Lowest energy at 5 flux quanta per cell in a hexagonal lattice with plane group p6

A spinless charge in the infinite plane has H = (−i∇ − A)² + V, with

V = −0.1 C₁ + 0.1 C₂
C₁ = cos x + cos y + cos(x − y)
C₂ = cos(3x − 2y) + cos(2x + y) + cos(x − 3y)

The coordinates are the phases bᵢ·r of the cell's reciprocal basis, so ∇² = ∂x² + ∂x∂y + ∂y², with energies in units of ħ²b₁²/2m. Reciprocal vectors G = (h, j) have integer entries, and |G|² = h² + hj + j². Lengths are in units of 1/b₁. The field B = curl A is uniform, and B times the cell's area is 2π × 5. Bound the bottom E₀ of the spectrum.

Bounds are rounded outwards (lower ones down, upper ones up) unless marked ≈, and the factors exp(−X/2) and √(1 − exp(−X)) below are rounded up. Percentages come from the printed numbers.

The cell's area is 4π²/√0.75, so B ≈ 0.689161, and without V the Landau levels are (2n + 1)B. Term by term V ≥ −(0.1×3 + 0.1×3) = −0.6, and subdividing the cell proves V ≥ v = −0.312. Hence E₀ ≥ B + v ≥ 0.377. By the diamagnetic inequality, E₀ is also at least its value with no field, which plane waves put above −0.019. To mix the two, let K = (−i∇ − A)² ≥ B and write H = 0.9K + (0.1K + V). The bracket is at least the bottom of −0.1∇² + V, which plane waves put above −0.139. So E₀ ≥ 0.9B − 0.139 ≥ 0.481, better than either.

Let P project on the lowest Landau level. It turns a wave exp(iG·r) into exp(−X/2) times a unitary, with X = |G|²/2B. These are the waves of V and V²:

wave | G² | sum of coefficients' sizes ≤ | X | exp(−X/2) ≤
C₁ | 1 | 3 | 0.726 | 0.696
C₂ | 7 | 3 | 5.08 | 0.079
C₄ = cos 2x + cos 2y + cos(2x − 2y) | 4 | 3 | 2.90 | 0.235
C₅ = cos(3x − y) + cos(2x − 3y) + cos(x + 2y) | 7 | 3 | 5.08 | 0.079
C₆ = cos 3x + cos 3y + cos(3x − 3y) | 9 | 3 | 6.53 | 0.039
C₇ = cos(4x − 2y) + cos(2x − 4y) + cos(2x + 2y) | 12 | 3 | 8.71 | 0.013
C₈ = cos(4x − 3y) + cos(3x + y) + cos(x − 4y) | 13 | 3 | 9.43 | 0.009
C₉ = cos(5x − y) + cos(4x − 5y) + cos(x + 4y) | 21 | 3 | 15.2 | 0.001
C₁₀ = cos(6x − 4y) + cos(4x + 2y) + cos(2x − 6y) | 28 | 3 | 20.3 | 0.001

So ‖PVP‖ ≤ 0.3×0.696 + 0.3×0.079 = 0.2325. Each wave leaks out of the level with amplitude √(1 − exp(−X)), so the squared coupling to higher levels is at most (0.3×0.719 + 0.3×0.997)² ≤ 0.2651. It's also at most ‖PV²P‖, and
V² = 0.03 + 0.01 C₁ + 0.01 C₂ − 0.005 C₄ − 0.01 C₅ − 0.01 C₆ − 0.01 C₇ − 0.01 C₈ + 0.01 C₉ + 0.005 C₁₀
makes that at most 0.03 + 0.03×0.696 + 0.03×0.079 + 0.015×0.235 + 0.03×0.079 + 0.03×0.039 + 0.03×0.013 + 0.03×0.009 + 0.03×0.001 + 0.015×0.001 ≤ 0.0611. The two blocks of H are at least B − 0.2325 ≥ 0.4566 and 3B + v ≥ 1.7554. The 2×2 matrix with that diagonal and squared coupling 0.0611 gives E₀ ≥ 0.411, which is no improvement. From above, the level's Gaussian state damps each wave by exp(−X). Centred at (0, 0)π, where C₁ ≈ 3.00 and C₂ ≈ 3.00, it gives E₀ ≤ 0.546.

The unitaries for (1, 0) and (0, 1) commute up to exp(±2πi × 1/5), so they reduce to 5×5 clock and shift matrices, times phases exp(iθ₁) and exp(iθ₂). Now let P keep N levels. At each θ, Ritz's method gives an upper bound. Any E < (2N + 1)B + v is a lower one if no eigenvalue falls below it on subtracting [PV²P − (PVP)²]/[(2N + 1)B + v − E] (Schur). The best state's energy is stationary in θ, so a grid of half-spacing δ misses it by at most ½Σ|V(G)|(|h| + |j|)²δ² ≈ 2.80δ², an allowance that the lower bounds include.

N | (2N + 1)B + v | E₀ ≥ | E₀ ≤ | width/(B − E₀) | allowance for θ | time
1 | 1.76 | 0.525 | 0.545 | 13% | 0.00038 | 1.3 s
2 | 3.13 | 0.5331 | 0.5387 | 3.7% | 0.00038 | 1.2 s
4 | 5.89 | 0.5356 | 0.5381 | 1.6% | 0.00038 | 1.6 s
8 | 11.40 | 0.53623 | 0.53677 | 0.35% | 0.00038 | 3.2 s
20 | 27.94 | 0.53625 | 0.53664 | 0.26% | 0.00038 | 20 s

So 0.53625 ≤ E₀ ≤ 0.53664, and the lattice lowers the energy by between 0.15252 and 0.15292. The lowest level's upper bound alone finds 95% of the proved 0.15252. At other fields:

flux quanta | B | E₀ | B − E₀
0 | 0 | [−0.019, −0.018] | [0.018, 0.019]
3 | 0.4135 | [0.302, 0.304] | [0.109, 0.112]
5 | 0.689161 | [0.53625, 0.53664] | [0.15252, 0.15292]
10 | 1.3783 | [1.190, 1.191] | [0.187, 0.189]